Where Temple's bound loses for ¹Σ⁺ and ³Σ⁺ in two electrons on charges 1, 1/2, 1/2 and 1/2 (line, R = 3 bohr)

Two electrons move in the continuum around fixed point charges: X(1), X(2), X(3) and X(4) lie on a line in that order, with spacing R, where R = 3. In atomic units Ĥ = h₁ + h₂ + 1/r₁₂, with h = −∇²/2 − 1/r_X(1) − (1/2)/r_X(2) − (1/2)/r_X(3) − (1/2)/r_X(4). Energies omit the Coulomb energy among the centres, 2·(1/4)/3 + (1/2)/3 + (1/4)/6 + (1/2)/6 + (1/2)/9 ≈ 0.514. The point group is C∞v, of whose rotations about the z axis only multiples of 45° are used to sort the states. In each of the sectors ¹Σ⁺ (totally symmetric) and ³Σ⁺, the levels are E₀ ≤ E₁ ≤ …, with each multiplet counted once. How is a trial function's residual spread over kinetic energy, and what does weighting it gain?

Bounds are rounded outwards (lower ones and ρ down, upper ones up), and gaps and percentages come from the printed numbers. Gaps, w and w·m are rounded up, and shares of ‖r‖² down.

Certified lower bounds on the levels of h include −0.8236 (1σ), −0.6281 (2σ), −0.4893 (3σ) and −0.3350 (4σ). Their sums bound the levels of Ĥ, as the repulsion is positive. Bazley's projection, 1/r₁₂ ≥ (Q r₁₂ Q)⁻¹ with Q spanned by the pairs of 30 orbitals, restores part of it:

sector | some low configurations without repulsion | Bazley's E₀ ≥ | Bazley's E₁ ≥
¹Σ⁺ | (1σ)² −1.6472, 1σ 2σ −1.4517, 1σ 3σ −1.3129 | −1.2738 | −1.1800
³Σ⁺ | 1σ 2σ −1.4517, 1σ 3σ −1.3129, 1σ 4σ −1.1586 | −1.2587 | −1.1187

For a normalized ψ of K symmetrized correlated Gaussians, λ = ⟨Ĥ⟩ is an upper bound and r = (Ĥ − λ)ψ is the residual. If λ < ρ ≤ E₁, then (Ĥ − E₀)(Ĥ − ρ) ≥ 0, which gives Temple's E₀ ≥ λ − ‖r‖²/(ρ − λ). Even with half its kinetic energy, h is certified to stay above −1.53. So with T the electrons' kinetic energy and any s > 0, Ĥ + c ≥ (T + s)/2 for c = 3.06 + s/2. Dividing the product by Ĥ + c discounts the residual's short wavelengths, and gives the weighted bound E₀ ≥ λ − μ(ρ + c)/(ρ − λ) for a certified μ ≥ 2⟨r|(T + s)⁻¹|r⟩. Both norms are rounded up far enough to cover the rounding of λ.

Both norms come from m(t) = ⟨r|exp(−tT)|r⟩, in which kinetic energies above about 1/t are damped: ‖r‖² = m(0), and μ must be at least 2∫exp(−st)m(t)dt over t > 0. That integrand is convex, so trapezoids overestimate it, and any μ ≥ Σ w·m will do. The weight w is exp(−st) times the lengths of the intervals beside t, with 2/s for the unbounded one. Each sector's first table has m for several bases, and that sum for the largest, all rounded up. Its second compares some smaller bases' gaps with their error, estimated by the height δ of their λ above the best one.

¹Σ⁺ has ρ = −1.18, s = 1 and c = 3.56:

t | m, K = 16 | m, K = 64 | m, K = 256 | w | w·m
0 | 0.155 | 0.0428 | 0.00569 | 2.00×10⁻⁵ | 1.14×10⁻⁷
2×10⁻⁵ | not computed | not computed | 0.000834 | 0.000100 | 8.34×10⁻⁸
0.0001 | not computed | not computed | 0.000308 | 0.000480 | 1.48×10⁻⁷
0.0005 | not computed | 0.00910 | 9.36×10⁻⁵ | 0.00190 | 1.78×10⁻⁷
0.002 | 0.0684 | 0.00383 | 3.46×10⁻⁵ | 0.00949 | 3.29×10⁻⁷
0.01 | 0.0306 | 0.00113 | 1.01×10⁻⁵ | 0.0476 | 4.81×10⁻⁷
0.05 | 0.0111 | 0.000321 | 2.78×10⁻⁶ | 0.181 | 5.04×10⁻⁷
0.2 | 0.00306 | 8.88×10⁻⁵ | 6.76×10⁻⁷ | 0.778 | 5.26×10⁻⁷
1 | 0.000399 | 1.09×10⁻⁵ | 7.27×10⁻⁸ | 1.04 | 7.57×10⁻⁸

The sum is at most 2.44×10⁻⁶. With μ = 2.44×10⁻⁶ and λ = −1.2712112 the gap is 2.44×10⁻⁶·2.38/0.0912112 ≤ 0.0000637, against Temple's 0.00569/0.0912112 ≤ 0.0624. So E₀ ∈ [−1.2712749, −1.2712112].

K | λ | δ | ‖r‖² | μ | Temple gap/δ | weighted gap/δ
2 | −1.215 | 0.0562 | 0.322 | 0.0565 | 164 | 68
4 | −1.238 | 0.0332 | 0.315 | 0.0458 | 164 | 57
8 | −1.258 | 0.0132 | 0.228 | 0.0216 | 221 | 50
16 | −1.2673 | 0.00391 | 0.155 | 0.00723 | 454 | 50

³Σ⁺ has ρ = −1.119, s = 1 and c = 3.56:

t | m, K = 16 | m, K = 64 | m, K = 256 | w | w·m
0 | 0.125 | 0.0291 | 0.00469 | 2.00×10⁻⁵ | 9.38×10⁻⁸
2×10⁻⁵ | not computed | not computed | 0.000593 | 0.000100 | 5.93×10⁻⁸
0.0001 | not computed | not computed | 0.000216 | 0.000480 | 1.04×10⁻⁷
0.0005 | not computed | 0.00495 | 6.44×10⁻⁵ | 0.00190 | 1.23×10⁻⁷
0.002 | 0.0433 | 0.00233 | 2.24×10⁻⁵ | 0.00949 | 2.13×10⁻⁷
0.01 | 0.0192 | 0.000688 | 6.20×10⁻⁶ | 0.0476 | 2.96×10⁻⁷
0.05 | 0.00698 | 0.000188 | 1.79×10⁻⁶ | 0.181 | 3.24×10⁻⁷
0.2 | 0.00182 | 4.84×10⁻⁵ | 4.34×10⁻⁷ | 0.778 | 3.38×10⁻⁷
1 | 0.000255 | 5.44×10⁻⁶ | 3.92×10⁻⁸ | 1.04 | 4.08×10⁻⁸

The sum is at most 1.60×10⁻⁶. With μ = 1.60×10⁻⁶ and λ = −1.2578469 the gap is 1.60×10⁻⁶·2.441/0.1388469 ≤ 0.0000282, against Temple's 0.00469/0.1388469 ≤ 0.0338. So E₀ ∈ [−1.2578751, −1.2578469].

K | λ | δ | ‖r‖² | μ | Temple gap/δ | weighted gap/δ
1 | −1.149 | 0.109 | 0.329 | 0.129 | 101 | 96
2 | −1.210 | 0.0478 | 0.327 | 0.0537 | 75 | 30
4 | −1.231 | 0.0268 | 0.235 | 0.0244 | 78 | 20
16 | −1.2554 | 0.00245 | 0.125 | 0.00453 | 374 | 33

At most 2.72 m(t) of ‖r‖² can lie at kinetic energies T < 1/t, so the rest lies higher. That share is shown for the largest basis, using a lower bound on its ‖r‖². The table also gives the factors by which the error and the two norms fall as K grows, and the enclosure's width relative to the ionization energy (the ion's ground energy, from a separate trial function, less this level's upper bound: −0.823 + 1.271 = 0.448 for ¹Σ⁺, −0.823 + 1.257 = 0.434 for ³Σ⁺).

sector | share of ‖r‖² | K | δ falls by | μ by | ‖r‖² by | width | seconds for the largest basis
¹Σ⁺ | 1 − 2.72·0.000308/0.00567 ≥ 85% at T > 10000 | 4 → 16 | 8.5 | 6.3 | 2.0 | 0.014% | 29
³Σ⁺ | 1 − 2.72·0.000216/0.00468 ≥ 87% at T > 10000 | 2 → 16 | 20 | 12 | 2.6 | 0.0065% | 30